The vorticity at which a superconducting disc nucleates in a uniform field

The linearized Ginzburg–Landau operator H = (−i∇ − A)² + 4r² acts on the continuum disc r < 1, with ∂ψ/∂r = 0 at r = 1. The field is B = 8, so A_φ = 4r. Which angular factor e^(imφ) has the lowest level E, and what is E?

Bounds are rounded outwards (lower ones down, upper ones up). Gaps come from the printed numbers.

The enclosed flux is Φ = 4r² quanta, and sector m has the potential (m − Φ)²/r² + 4r². Since 0 ≤ Φ ≤ 4, any m < 0 or m > 4 has a higher potential everywhere than the nearer of those two, and can't be lowest. Put x = r² and write the radial function as r^|m| f(x). For f > 0 obeying the boundary conditions, a sector's lowest level lies within the range of Hf/f (Barta). When its numerator and denominator are expanded in x^j(1 − x)^(n − j), with n the larger degree, Hf/f is a weighted mean of the ratios of their coefficients. Numerical solutions suggest separating the sectors at 6.5.

m = 2: Hf = −4x f″ − 12f′ − (16 − 20x)f, with f′(1) = −f(1).
  f = 23 − 43x + 45x² − 32x³ + 17x⁴ − 6x⁵ + x⁶, f′ = −43 + 90x − 96x² + 68x³ − 30x⁴ + 6x⁵,
  Hf/f = (148 − 292x + 340x² − 220x³ − 72x⁴ + 244x⁵ − 136x⁶ + 20x⁷)/(23 − 43x + 45x² − 32x³ + 17x⁴ − 6x⁵ + x⁶).
The ratios are 148/23 ≈ 6.43, 744/118 ≈ 6.31, 1696/270 ≈ 6.28, 2280/353 ≈ 6.46, 1788/284 ≈ 6.30, 836/141 ≈ 5.93, 240/40 ≈ 6.00, 32/5 ≈ 6.40, all below 6.5.

m = 0: Hf = −4x f″ − 4f′ + 20x f, with f′(1) = 0.
  f = 6 − 10x + 9x² − 4x³ + x⁴, f′ = −10 + 18x − 12x² + 4x³,
  Hf/f = (40 − 24x − 56x² + 116x³ − 80x⁴ + 20x⁵)/(6 − 10x + 9x² − 4x³ + x⁴).
The ratios are 40/6 ≈ 6.67, 176/20 ≈ 8.80, 248/29 ≈ 8.55, 204/23 ≈ 8.87, 88/10 ≈ 8.80, 16/2 ≈ 8.00, all above 6.5.

m = 1: Hf = −4x f″ − 8f′ − (8 − 20x)f, with f′(1) = −½f(1).
  f = 44 − 80x + 84x² − 55x³ + 25x⁴ − 7x⁵ + x⁶, f′ = −80 + 168x − 165x² + 100x³ − 35x⁴ + 6x⁵,
  Hf/f = (288 − 496x + 368x² + 120x³ − 460x⁴ + 388x⁵ − 148x⁶ + 20x⁷)/(44 − 80x + 84x² − 55x³ + 25x⁴ − 7x⁵ + x⁶).
The ratios are 288/44 ≈ 6.55, 1520/228 ≈ 6.67, 3440/528 ≈ 6.52, 4600/705 ≈ 6.52, 3860/585 ≈ 6.60, 2016/302 ≈ 6.68, 608/90 ≈ 6.76, 80/12 ≈ 6.67, all above 6.5.

m = 3: Hf = −4x f″ − 16f′ − (24 − 20x)f, with f′(1) = −(3/2)f(1).
  f = 12 − 24x + 25x² − 16x³ + 6x⁴ − x⁵, f′ = −24 + 50x − 48x² + 24x³ − 5x⁴,
  Hf/f = (96 − 184x + 72x² + 212x³ − 304x⁴ + 144x⁵ − 20x⁶)/(12 − 24x + 25x² − 16x³ + 6x⁴ − x⁵).
The ratios are 96/12 ≈ 8.00, 392/48 ≈ 8.17, 592/85 ≈ 6.96, 580/84 ≈ 6.90, 364/48 ≈ 7.58, 116/15 ≈ 7.73, 16/2 ≈ 8.00, all above 6.5.

m = 4: Hf = −4x f″ − 20f′ − (32 − 20x)f, with f′(1) = −2f(1).
  f = 8 − 17x + 17x² − 9x³ + 2x⁴, f′ = −17 + 34x − 27x² + 8x³,
  Hf/f = (84 − 112x − 128x² + 372x³ − 244x⁴ + 40x⁵)/(8 − 17x + 17x² − 9x³ + 2x⁴).
The ratios are 84/8 ≈ 10.50, 308/23 ≈ 13.39, 264/29 ≈ 9.10, 156/20 ≈ 7.80, 88/7 ≈ 12.57, 12/1 ≈ 12.00, all above 6.5.

So the ground state has m = 2. Polynomials fitted to flatten Hf/f about the numerical energies, checked exactly, for it and for m = 1, which lies about 0.371 higher:
degree | E ≥ | E ≤ | m = 1 level ≥ | ≤ | E's gap/splitting | seconds
3 | 4.5 | 7.4 | 5.1 | 7.6 | 7.8 | 0.008
4 | 6.00 | 6.46 | 6.41 | 6.77 | 1.2 | 0.01
6 | 6.2384 | 6.2442 | 6.6099 | 6.6150 | 0.016 | 0.01
8 | 6.241310 | 6.241349 | 6.612478 | 6.612513 | 1.1e-4 | 0.02
11 | 6.2413298848 | 6.2413298929 | 6.6124952674 | 6.6124952751 | 2.2e-8 | 0.04

The candidate sectors' lowest levels are about 7.806 (m = 0), 6.612 (m = 1), 6.241 (m = 2), 7.573 (m = 3) and 10.885 (m = 4). The commutator bound H ≥ B + 4r² would claim 8, which is false here: it omits a boundary term.

The lowest sector as B is scaled:
factor | m | lower | upper
0.3 | 0 | 2.5599 | 2.5600
0.55 | 0 | 3.9908 | 3.9909
0.85 | 1 | 5.5147 | 5.5148
1 | 2 | 6.2413 | 6.2414
1.1 | 2 | 6.6891 | 6.6892